Diffusion coefficient of an exclusion process with longer or concerted jumps

Each site of an infinite chain is empty (0) or holds a particle (1). Strings of adjacent sites change at these rates:
1010 ⇌ 0101: 1/2 both ways
110 ⇌ 011: 1 both ways
In equilibrium the sites are independent, and 0, 1 have probabilities 1/4, 3/4. Particles are conserved, so there is no gap: if nothing else is conserved, hydrodynamics predicts that a wave of small wave number k relaxes at the rate Dk². Bound the Green–Kubo coefficient D.

Bounds are rounded outwards (lower ones down, upper ones up). Percentages come from the printed bounds, and the one after “at least” is rounded down.

The density is 3/4, and the particle number's variance per site is χ = 3/16. By the Varadhan–Spohn formula, Dχ is the infimum of ΣPc(d + δG)². The sum is over the forward moves, of probability P, rate c and particle displacement d, and δG is the change in any weighted count G of local patterns. G = 0 gives Dχ ≤ (9/256)(1/2)(4) + (9/64)(4) = 81/128, so D ≤ 27/8.

Upper bounds. Let N count a pattern, with * for any site. Scaling one count optimally removes b²/A, where b = ΣPc·d·δG and A = ΣPc·δG². For G = N(1*11) − N(11*1), the flux Pc, in units of 1/262144, splits by (d, δG) as (2, −2): 81, (2, −1): 3132, (2, 0): 33480, (2, 1): 4536, (2, 2): 243. The distinct gains from a pattern of up to 4 sites that contains no 0, alone or less its mirror image:
G | b | A | D ≤
N(1*11) | 27/4096 | 0.09064 | 3.373
N(1*11) − N(11*1) | 27/2048 | 0.03419 | 3.348

Lower bounds. Take other reversible rates a, of either sign, on the same moves, such that forward minus backward rates in a window equal h(window less its last site) − h(window less its first). Then ΣPa·δG = 0 for every G, and Cauchy–Schwarz gives Dχ ≥ (ΣPad)²/Σ(Pa²/c).
With each rule padded to 4 sites (an odd extra site goes on the right), take a = 1 for 1100→0110, 1 for 1101→0111, and otherwise 0. Then h = [11*], where brackets test a pattern. So Dχ ≥ (9/32)²/(9/64), and D ≥ 3.
With each rule padded to 6 sites (an odd extra site goes on the right), take a = 1 for 010101→001011, 1 for 110100→101010, 2 for 110101→101011, 6 for 011000→001100, 6 for 011001→001101, 5 for 011010→001110, 5 for 011011→001111, 5 for 111000→101100, 5 for 111001→101101, 4 for 111010→101110, 4 for 111011→101111, and otherwise 0. Then h = [*1*11] + 6[*11**] − [*111*] − [*1111] − [1*1*1] + [1*11*] + [1*111] + [11*1*] − [11*11] − [111**] + [111*1] − [1111*]. So Dχ ≥ (351/256)²/(3159/1024), and D ≥ 13/4.

Optimizing over all patterns, or all such rates, within a window:
sites | independent choices of a | D ≥ | D ≤ | seconds
2 | – | – | 3.375 | <0.01
3 | – | – | 3.375 | <0.01
4 | 1 | 3.000 | 3.348 | <0.01
5 | – | – | 3.346 | 0.02
6 | 3 | 3.250 | 3.341 | 0.07
7 | – | – | 3.339 | 0.4
8 | 5 | 3.286 | 3.337 | 2
10 | 16 | 3.301 | – | 1

So 3.301 ≤ D ≤ 3.337, a width of 1.1% of the upper bound. The uncorrelated estimate G = 0 is too high by at least 1.1%. With the same rates at other densities (a on 8 sites, G on 7):
density | bound from G = 0 | D ≥ | D ≤
1/4 | 1.375 | 1.318 | 1.339
1/2 | 2.500 | 2.376 | 2.437
9/10 | 3.780 | 3.755 | 3.772
27/28 | 3.927 | 3.922 | 3.925